Barta's bound for the XY model on a polyhedron of 8 triangles and 10 quadrilaterals

For 16 spins 1/2, H = Σ (−SᵢˣSⱼˣ − SᵢʸSⱼʸ) over 32 bonds: the path 1–2–…–16, 1–4, 1–9, 2–8, 3–7, 5–7, 5–9, 5–12, 6–13, 6–14, 7–16, 8–10, 8–16, 9–12, 10–15, 11–13, 11–15, 14–16. Bound the lowest energy E with total Sᶻ = 0, and the step from E to the lowest energy with Sᶻ = 1.

Bounds are rounded outwards (lower ones down, upper ones up) unless marked “about”, and the stars' minima are rounded down. Errors and the step's range come from the printed bounds.

Every exchange element is −1/2, though the graph has odd loops, so E ≥ min Hψ/ψ for any ψ > 0 on the 12,870 configurations with 8 spins down. If a counts antiparallel bonds, ψ = 1 has Hψ/ψ = −0.5a. As a is at most 24 and averages 32×2×8×8/(16×15) = 256/15, −12 ≤ E ≤ −8.533.

Take ψ = tᵃ with t = 1.1. Exchanging an antiparallel bond's spins adds −½t^(the change in a) to the diagonal energy. The worst configuration at each a:
a | configurations | down spins of the worst | Hψ/ψ
24 | 76 | {1,3,5,6,8,10,11,14} | −½(4 + 4t⁻¹ + 4t⁻² + 12t⁻⁴) ≥ −9.570
23 | 88 | {2,4,7,8,9,11,13,14} | −½(2t + 4 + 9t⁻² + 4t⁻³ + 4t⁻⁴) ≥ −9.688
22 | 272 | {1,3,7,8,10,12,13,14} | −½(t² + t + 5 + 3t⁻¹ + 8t⁻² + 2t⁻³ + 2t⁻⁴) ≥ −9.759
21 | 648 | {1,3,7,8,9,11,13,14} | −½(2t² + 6 + 6t⁻¹ + 7t⁻²) ≥ −9.830
20 | 1198 | {2,4,5,6,8,10,11,14} | −½(4t + 12 + 4t⁻²) ≥ −9.853
19 | 1528 | {2,4,5,8,9,10,13,14} | −½(t⁴ + t³ + 3t² + t + 6 + 2t⁻¹ + 5t⁻²) ≥ −9.738
18 | 1904 | {1,4,6,7,8,10,11,13} | −½(6t² + 4t + 8) ≥ −9.830
17 | 1920 | {2,4…8,10,11} | −½(t⁴ + 3t³ + 4t² + t + 6 + 2t⁻²) ≥ −9.525
16 | 1680 | {1,2,6,7,8,10,11,13} | −½(2t³ + 10t² + 2t + 2) ≥ −9.481
15 | 1544 | {2,5…11} | −½(t⁵ + 3t⁴ + t³ + 3t² + 2t + 4 + t⁻²) ≥ −8.996
14 | 952 | {2,3,6,7,8,10,11,13} | −½(4t⁴ + 4t³ + 6t²) ≥ −9.221
13 | 520 | {2,5…10,12} | −½(t⁶ + t⁵ + 3t⁴ + t³ + 5t² + 2) ≥ −8.578
12 | 330 | {2,3,5,6,7,11,12,13} | −½(2t⁵ + 6t⁴ + 4t²) ≥ −8.423
11 | 136 | {1,3,4,5,9,10,11,12} | −½(t⁶ + t⁵ + 2t⁴ + t³ + 5t² + 1) ≥ −7.346
10 | 56 | {3…7,11,12,13} | −½(2t⁶ + 2t⁵ + 6t⁴) ≥ −7.775
9 | 16 | {1…8} | −½(2t⁵ + 2t⁴ + t³ + 2t² + t + 1) ≥ −6.001
8 | 2 | {1…5,7,8,9} | −½(8t³) ≥ −5.324
So E ≥ −9.853. Raising t worsens the row a = 18, and lowering it a = 20. Numerically, those values of a hold 16% and 18% of the true state's weight.

For comparison, a star of d bonds with Sᶻ = m has its lowest level at −Δ/4 − ½√((d+1)²/4 + (Δ² − 1)m²) if |m| ≤ (d − 1)/2, where Δ = 0 is the zz coupling. Its polarized states, at Δd/4, lie higher. H is half the sum of the stars of 3, 4 and 5 bonds around every site, with the minima −4/4, −½√(2.5² − 1×0.5²) and −6/4, so E ≥ ½(−4×1 − 8×1.225 − 4×1.5) = −9.9.

The eigenvector certifies −9.04609 ≤ E ≤ −9.04608. Barta's and Rayleigh's bounds, each optimized, with parameters counted after symmetry and errors relative to that upper end:
  tᵃ (1 parameter): −9.851 (8.9%) and −8.979 (0.74%)
  a factor per bond (6 parameters): −9.776 (8.1%) and −8.993 (0.59%)
  + pairs at distance 2 (16 parameters, 0.3 s): −9.242 (2.2%) and −9.0431 (0.033%)
  + all pairs (19 parameters, 0.3 s): −9.190 (1.6%) and −9.0439 (0.024%)
Rayleigh's best t is about 1.145, and at its unrounded value Barta's bound is about −10.4.

With 7 spins down, such functions give [−9.061, −8.8957]. So by them alone the step lies between −9.061 + 9.0439 = −0.0171 and −8.8957 + 9.19 = 0.2943, which doesn't even show its sign. That sector's eigenvector certifies [−8.89774, −8.89773], and the two eigenvectors narrow the difference to [0.14834, 0.14836].